Local-energy lower bounds in the S sector of charges −1, −1, +3 with masses 4, 1, 6

Particles 1, 2 and 3 have charges −1, −1, +3 and masses 4, 1, 6, and move in continuous space. With ħ = 1,
H = p₁²/8 + p₂²/2 + p₃²/12 − 3/r₁ − 3/r₂ + 1/r₁₂,
where r₁ and r₂ are measured from particle 3 and p₃ = −p₁ − p₂.
The S sector has L = 0 and even parity. Its continuum starts at E∞ = −10.8, the 1s energy of the pair (1, 3), whose reduced mass is 2.4. Bound the bottom E₁ of its spectrum from below without knowing any higher level, with gaps relative to the binding energy B = E∞ − E₁.

Bounds and the final range are rounded outwards (lower ends down, upper ends up). Gaps come from the printed numbers.

Barta's inequality. Take φ = exp(−S), which needn't be normalizable. Writing ψ = φf gives ⟨H⟩ = ∫ |φ|² Σᵢ|∇ᵢf|²/(2mᵢ) + ⟨Hφ/φ⟩, so E₁ is at least the infimum of the local energy Hφ/φ = V + Σᵢ(ΔᵢS − |∇ᵢS|²)/(2mᵢ). The poles of the potential V cancel if S's slope in each distance is exactly that pair's reduced mass times its attraction, here 2.4 × 3, (6/7) × 3 and −0.8 × 1. That gives S₀ = 7.2r₁ + (18/7)r₂ − 0.8r₁₂ and, with θᵢ the angle at particle i,
Hφ/φ = −527/35 + 1.44 cos θ₁ + (72/35) cos θ₂ − (108/35) cos θ₃.
This is least on a straight line, since a stationary triangle would need all three cosines' coefficients to share a strict sign. With particle 1, 2 or 3 in the middle it is −3067/175, −18.76 or −1483/175, so E₁ ≥ −18.76. Dropping the repulsion and p₃² gives −22.5, which is worse. From above, 140 Hylleraas terms give E₁ ≤ −12.7049, which sets the scale B ≈ 1.905.

Cubic corrections. Take S = S₀ + P/(ℓ² + r₁² + r₂²) with ℓ = 0.8, where the cubic P leaves those slopes unchanged wherever two particles meet. Hφ/φ is concave in P, so the best P solves a convex problem. Its terms were dropped one at a time, always the one least missed on a sample of triangles. The table admits them in the reverse order, and gives the best bound so far:
term added | E₁ ≥ | gap/B
r₁₂² | −18.76 | 3.2
r₁³ | −18.68 | 3.1
r₂³ | −16.01 | 1.7
r₂(r₁² − r₁₂²) | −14.94 | 1.2
r₁(r₂² − r₁₂²) | −14.76 | 1.1
r₁₂³ | −14.7 | 1.0
[r₁r₂(r₁ + r₂ − r₁₂) + r₁₂(r₁² + r₂²)/2] | −14.15 | 0.76
r₁² | −14.07 | 0.72
r₂² | −14.05 | 0.71
r₁₂(r₁² − r₂²) | −14.03 | 0.70
With all the terms, ℓ = 0.09 gives −14.9, ℓ = 0.3 gives −14.29 and ℓ = 2 gives −14.57.

Certificates. Clearing denominators turns Hφ/φ − E into a polynomial of degree 11, and its Bernstein coefficients are checked to be nonnegative on boxes of size and shape that cover all triangles, however large. With P's coefficients rounded, which can cost a little,
P = 0.91r₁₂² − 1.9r₁³ − 1.8r₂³ proves E₁ ≥ −16.11;
P = 0.8r₁₂² − 1.4r₁³ − 0.69r₂³ − 0.63r₂(r₁² − r₁₂²) proves E₁ ≥ −14.95;
P = 0.845r₁₂² − 2.37r₁³ − 1.48r₂³ − 0.831r₁₂³ − 0.881r₁(r₂² − r₁₂²) − 1.37r₂(r₁² − r₁₂²) + 1.46[r₁r₂(r₁ + r₂ − r₁₂) + r₁₂(r₁² + r₂²)/2] proves E₁ ≥ −14.17. On a few triangles, the local energy of S₀ compares as follows with that for the last P, whose three parts use the unrounded slopes:
r₁, r₂, r₁₂ | Hφ/φ for S₀ | S's three slopes | V | terms linear in S | quadratic term | Hφ/φ
0.3, 0.6, 0.6 | −13.7 | 6.76, 1.76, 0.563 | −13.333 | 12.866 | −13.124 | −13.591
0.3, 0.6, 0.9 | −8.5 | 6.77, 1.97, 0.597 | −13.9 | 12.3 | −12.0 | −13.6
0.6, 0.3, 0.3 | −18.8 | 5.48, 2.60, 0.0368 | −11.7 | 14.4 | −12.5 | −9.8
0.6, 0.9, 1.2 | −11.5 | 6.10, 1.71, 0.709 | −7.5 | 5.6 | −11.2 | −13.1
0.6, 3, 3 | −13.2 | 7.21, 0.934, 0.667 | −5.7 | 5.5 | −12.5 | −12.7
1.2, 1.5, 0.3 | −17.5 | 6.09, 1.95, −0.288 | −1.1667 | 2.6152 | −11.8636 | −10.4151
1.5, 0.6, 1.2 | −16.4 | 4.49, 3.07, 0.484 | −6.2 | 7.6 | −11.4 | −10.0
1.8, 2.4, 3 | −12.5 | 5.70, 1.90, 0.459 | −2.6 | 1.7 | −10.1 | −11.0

What holds the cubic bound down at ℓ = 0.8. The dual optimum (uncertified) is a distribution over the triangles where Hφ/φ is least. Each row merges nearby triangles and shows the heaviest:
weight | r₁, r₂, r₁₂
52% | 0.293, 0.667, 0.825
27% | 0.028, 0.439, 0.411 (flat)
10% | 0.278, ≈ 0, 0.278 (flat)
8% | infinitely large, as 1.00 : 0.67 : 0.33 (flat)
2% | infinitely large, as 1.00 : 0.53 : 0.47 (flat)
1% | infinitely large, as 1.00 : 0.82 : 0.18 (flat)
< 1% | all others

Higher degrees. Take S = S₀ + P/(ℓ² + r₁² + r₂²)ⁿ, with P of degree 2n + 1 and ℓ from a coarse scan:
n | coefficients | ℓ | E₁ ≥ | gap/B | seconds
1 | 10 | 0.8 | −14.03 | 0.70 | 1
2 | 40 | 0.3 | −12.847 | 0.075 | 10
3 | 98 | 0.3 | −12.7269 | 0.012 | 50
So −12.7269 ≤ E₁ ≤ −12.7049. The binding energy lies between 1.9049 and 1.9269.